A wire network of seven cells at flux 1/5 per square

· 1 2 ·
3 4 · ·
5 5 6 7

Equal digits mark the unit squares of one cell, and thin wires follow the cells' outlines. With f = 1/5 flux quanta per square, bound the lowest eigenvalue λ of (−i d/ds − a)², where a is the vector potential along a wire and junctions are Kirchhoff. In a superconductor, λ sets the Little–Parks shift of Tc.

Bounds are rounded outwards (lower ones down, upper ones up). Percentages come from the printed bounds.

From the picture's lower left corner, the junctions are at A(2, 3), B(1, 2), C(2, 2), D(0, 1), E(1, 1), F(2, 1), G(3, 1), H(2, 0), I(3, 0). A ring of length P whose flux is δ from an integer costs at least (2πδ/P)². Share out each wire's kinetic energy among rings:

cells enclosed | wires | P | flux | level | share | share×level ≥
2 | AC AC′ | 4 | 1/5 | π²/100 | 1/3 | 0.0328
3 | BD BE DE | 4 | 1/5 | π²/100 | 1/3 | 0.0328
5 | DE DH EF FH | 6 | 2/5 | 4π²/225 | 1/6 | 0.0292
6 | FG FH GI HI | 4 | 1/5 | π²/100 | 1/3 | 0.0328
7 | GI GI′ | 4 | 1/5 | π²/100 | 1/2 | 0.0493
1, 2 | AB AC′ BC | 6 | 2/5 | 4π²/225 | 1/3 | 0.0584
1, 4 | AB AC BE CF EF | 6 | 2/5 | 4π²/225 | 1/3 | 0.0584
3, 4 | BC BD CF DE EF | 6 | 2/5 | 4π²/225 | 1/6 | 0.0292
3, 5 | BD BE DH EF FH | 8 | 3/5 | π²/100 | 1/6 | 0.0164
4, 5 | BC BE CF DE DH FH | 8 | 3/5 | π²/100 | 1/6 | 0.0164
5, 6 | DE DH EF FG GI HI | 8 | 3/5 | π²/100 | 1/6 | 0.0164
6, 7 | FG FH GI′ HI | 6 | 2/5 | 4π²/225 | 1/6 | 0.0292
1, 3, 4, 5, 6, 7 | AB AC BD CF DH FG GI′ HI | 14 | 7/5 | 4π²/1225 | 1/3 | 0.0107

No wire's shares may exceed 1 in all, and each wire collects share×level from every ring through it. The phase θ is for later.

wire | cells beside it | ℓ | θ = 2πf∫x dy | share used | cost per probability
AB | 1 | 2 | −2π/5 | 1 | 0.0584 + 0.0584 + 0.0107 = 0.1275
AC | 1, 2 | 1 | −4π/5 | 1 | 0.0328 + 0.0584 + 0.0107 = 0.1019
AC′ | 2 | 3 | −6π/5 | 2/3 | 0.0328 + 0.0584 = 0.0912
BC | 1, 4 | 1 | 0 | 2/3 | 0.0584 + 0.0292 + 0.0164 = 0.1040
BD | 3 | 2 | 0 | 1 | 0.0328 + 0.0292 + 0.0164 + 0.0107 = 0.0891
BE | 3, 4 | 1 | −2π/5 | 1 | 0.0328 + 0.0584 + 0.0164 + 0.0164 = 0.1240
CF | 4 | 1 | −4π/5 | 1 | 0.0584 + 0.0292 + 0.0164 + 0.0107 = 0.1147
DE | 3, 5 | 1 | 0 | 1 | 0.0328 + 0.0292 + 0.0292 + 0.0164 + 0.0164 = 0.1240
DH | 5 | 3 | 0 | 1 | 0.0292 + 0.0164 + 0.0164 + 0.0164 + 0.0107 = 0.0891
EF | 4, 5 | 1 | 0 | 1 | 0.0292 + 0.0584 + 0.0292 + 0.0164 + 0.0164 = 0.1496
FG | 6 | 1 | 0 | 1 | 0.0328 + 0.0164 + 0.0292 + 0.0107 = 0.0891
FH | 5, 6 | 1 | −4π/5 | 1 | 0.0292 + 0.0328 + 0.0164 + 0.0164 + 0.0292 = 0.1240
GI | 6, 7 | 1 | −6π/5 | 1 | 0.0328 + 0.0493 + 0.0164 = 0.0985
GI′ | 7 | 3 | −8π/5 | 1 | 0.0493 + 0.0292 + 0.0107 = 0.0892
HI | 6 | 1 | 0 | 1 | 0.0328 + 0.0164 + 0.0292 + 0.0107 = 0.0891

The cheapest wire bounds the whole, so λ ≥ 0.0891, set by BD, DH, FG and HI. From above, London's trial state has constant modulus. If its phase winds (0, 0, 0, 0, 1, 0, 0) times around the cells, its loop currents 2πj obey Kirchhoff's equations, with lengths as resistances and winding − flux as the source:

4j₁ − j₂ − j₄ = −1/5
−j₁ + 4j₂ = −1/5
4j₃ − j₄ − j₅ = −1/5
−j₁ − j₃ + 4j₄ − j₅ = −1/5
−j₃ − j₄ + 6j₅ − j₆ = 1 − 2/5
−j₅ + 4j₆ − j₇ = −1/5
−j₆ + 4j₇ = −1/5

Thus j ≈ (−0.0839, −0.0710, −0.0478, −0.0646, 0.0734, −0.0471, −0.0618), and Σj×(right side) ≈ 0.1193. Times 4π², over the total length 23, this gives λ ≤ 0.2048. The windings (0, 0, 0, 0, 0, 0, 0) give the next-lowest value, 0.2936.

Solving on each wire gives an exact count. The levels below k² number Σ⌊kℓ/π⌋ plus the negative pivots of the Hermitian matrix with diagonal Σ cot kℓ and off-diagonals −Σexp(iθ)/sin kℓ.

Here every kℓ is below π, so only the pivots count.

k | pivots, A to I | count
0.4328 | 3.29, 5.51, 3.02, 2.85, 2.41, 4.80, 3.42, 3.04, 0.00082 | 0
0.4329 | 3.29, 5.51, 3.02, 2.85, 2.41, 4.80, 3.42, 3.04, −0.0022 | 1

The count gives 0.187315 ≤ λ ≤ 0.187403. The rings reach 48% of that upper bound, and London's exceeds it by 9.3%.

The three methods at this and other fields:

flux f | rings' bound, best shares | λ | London's bound | windings
1/12 | 0.0295 | 0.0498 to 0.0499 | 0.0510 | (0, 0, 0, 0, 0, 0, 0)
1/6 | 0.0951 | 0.158 to 0.159 | 0.187 | (0, 0, 0, 0, 1, 0, 0)
1/5 | 0.0946 | 0.187315 to 0.187403 | 0.205 | (0, 0, 0, 0, 1, 0, 0)
1/4 | 0.143 | 0.235 to 0.236 | 0.263 | (0, 0, 0, 0, 1, 0, 0)
1/3 | 0.0978 | 0.292 to 0.293 | 0.413 | (1, 0, 0, 0, 1, 0, 0)
5/12 | 0.0651 | 0.299 to 0.300 | 0.511 | (1, 0, 0, 0, 1, 1, 0)
1/2 | 0.154 | 0.289 to 0.290 | 0.490 | (0, 1, 0, 1, 1, 1, 0)